Ground-state bootstrap of an anharmonic well in a magnetic field

A spinless particle of unit mass and charge moves in ℝ², with ħ = 1, in a uniform field B = 1 across the plane. H = ½(p − A)² + V, with A = ½B(−y, x) and
  V = −0.25(x² + y²) + 0.25(x² + y²)² − 0.5x²y².
Bound the ground energy E₀ on both sides.

Bounds, including those on V and trial energies, are rounded outwards (lower ones down, upper ones up). Widths, growth factors and percentages come from the printed numbers, and keep two significant digits.

Expanded,
  H = 0.5p_x² + 0.5p_y² − 0.5xp_y + 0.5yp_x + 0.25x⁴ + 0.25y⁴ − 0.125x² − 0.125y².
Means are averaged over the symmetries (x, y) → (−x, −y); y → −y with complex conjugation; (x, y) → (y, −x). The equations of motion are
  i[H, x] = p_x + 0.5y
  i[H, y] = p_y − 0.5x
  i[H, p_x] = 0.5p_y − x³ + 0.25x
  i[H, p_y] = −0.5p_x − y³ + 0.25y
and stationarity gives
  O = xp_x: ⟨p_x²⟩ + 0.5⟨xp_y⟩ + 0.5⟨yp_x⟩ − ⟨x⁴⟩ + 0.25⟨x²⟩ = 0
  O = yp_y: ⟨p_y²⟩ − 0.5⟨xp_y⟩ − 0.5⟨yp_x⟩ − ⟨y⁴⟩ + 0.25⟨y²⟩ = 0
No operator lowers the ground energy, so ⟨O†[H, O]⟩ ≥ 0:
  O = x − iy: −⟨xp_y⟩ + ⟨yp_x⟩ + 0.5⟨x²⟩ + 0.5⟨y²⟩ + 1 ≥ 0
  O = p_x + ip_y: −0.5⟨p_x²⟩ − 0.5⟨p_y²⟩ + ⟨x³p_y⟩ − ⟨y³p_x⟩ − 0.25⟨xp_y⟩ + 0.25⟨yp_x⟩ + 1.5⟨x²⟩ + 1.5⟨y²⟩ − 0.25 ≥ 0
  O = p_x − ip_y: 0.5⟨p_x²⟩ + 0.5⟨p_y²⟩ − ⟨x³p_y⟩ + ⟨y³p_x⟩ + 0.25⟨xp_y⟩ − 0.25⟨yp_x⟩ + 1.5⟨x²⟩ + 1.5⟨y²⟩ − 0.25 ≥ 0
  O = p_x − ix: −⟨p_x²⟩ + 0.5⟨xp_y⟩ − 0.5⟨yp_x⟩ − ⟨x⁴⟩ + 1.75⟨x²⟩ + 0.375 ≥ 0
  O = p_y − iy: −⟨p_y²⟩ + 0.5⟨xp_y⟩ − 0.5⟨yp_x⟩ − ⟨y⁴⟩ + 1.75⟨y²⟩ + 0.375 ≥ 0

The lowest Landau level and V ≥ −0.126, which a sum of squares proves, give E₀ ≥ 0.374. With mixed moments, H equals 0.4 + Σ v†Gv, where the positive pivots of G's Gaussian elimination show that it is a sum of squares:
  v = (y², x², 1), G = [0.25, 0, −0.1825; 0, 0.25, −0.1825; −0.1825, −0.1825, 0.28], pivots ≈ 0.25, 0.25, 0.014
    v†Gv = 0.25x⁴ + 0.25y⁴ − 0.365x² − 0.365y² + 0.28
  v = (p_y, ip_x, iy, x), G = [0.5, −0.36, −0.34, −0.25; −0.36, 0.5, 0.25, 0.34; −0.34, 0.25, 0.24, 0.17; −0.25, 0.34, 0.17, 0.24], pivots ≈ 0.50, 0.24, 0.0087, 0.0073
    v†Gv = 0.5p_x² + 0.5p_y² − 0.5xp_y + 0.5yp_x + 0.24x² + 0.24y² − 0.68
So E₀ ≥ 0.4.

By themselves, squares O†O with O above weight 2 add nothing, since their leading terms can't cancel. They count in the rows that impose both ⟨O†O⟩ ≥ 0 and ⟨O†[H, O]⟩ ≥ 0. The weights are 1 for x and y and 2 for each momentum. The table has the least and greatest ⟨H⟩ that the constraints allow, for all O up to a weight, from exactly checked semidefinite duals. The width between them is relative to E₀ − min V ≈ 0.847.

constraints | free moments | lower | upper | width | seconds
squares only | 5 | 0.426 | none | — | 0.02
both, weight 2 | 5 | 0.426 | 1.110 | 0.81 | 0.03
both, weight 3 | 10 | 0.7168 | 0.779 | 0.073 | 0.05
both, weight 4 | 16 | 0.721938 | 0.7235 | 0.0018 | 0.1
both, weight 5 | 25 | 0.72198792 | 0.7219942 | 7.4×10⁻⁶ | 0.4
both, weight 6 | 35 | 0.721988275 | 0.721988313 | 4.5×10⁻⁸ | 1

A trial state with 46 oscillator states a mode gives E₀ ≤ 0.721988278. With constraints left out at weight 4, each bound's distance from the opposite end of the best interval, [0.721988275, 0.721988278], grows by the factor in brackets:

restriction | lower | upper
momenta appear in no product | 0.705 (×340) | 1.109 (×260)
no product of two momenta | 0.72164 (×6.9) | 0.7239 (×1.3)
no O above weight 2 mixes variables | 0.7203 (×34) | 0.7289 (×4.6)
⟨O†[H, O]⟩ ≥ 0 only to weight 3, stationarity kept | 0.7168 (×100) | 0.779 (×38)
⟨O†O⟩ only to weight 3 | 0.7181 (×77) | 0.749 (×18)

With ⟨H⟩ at most the trial state's energy, the constraints bound other means, beside uncertified values.

mean of | certified at weight 4 | an optimum with squares only
L = xp_y − yp_x | [0.00471, 0.00510] | 0 within 10⁻⁴
x² + y² | [0.99127, 0.99213] | 1.45
(x² + y²)² | [1.7962, 1.7987] | 2.10

The trial states (x + iy)ᵐ exp(−(x² + y²)/4v) have energies
  m = 0: 0.25/v − 0.25v + 1.5v² ≤ 0.746 at v = 0.47
  m = 1: 0.5/v − 0.5 − 0.5v + 4.5v² ≤ 1.270 at v = 0.4
At B = 0, weight 4 and a trial state put the ground energy in [0.593902, 0.593936], so the diamagnetic shift is in [0.1280522, 0.1280863]. Keeping the zero-field state adds B²⟨x² + y²⟩/8 ≈ 0.13499, which is 5.4% above the shift's upper bound. In other fields, at weight 4:

B | E₀ | ⟨xp_y − yp_x⟩
0.5 | [0.6269, 0.6286] | [0.0014, 0.0041]
1.5 | [0.8681, 0.8695] | [0.0057, 0.0094]
2 | [1.0521, 1.0532] | [0.0071, 0.0116]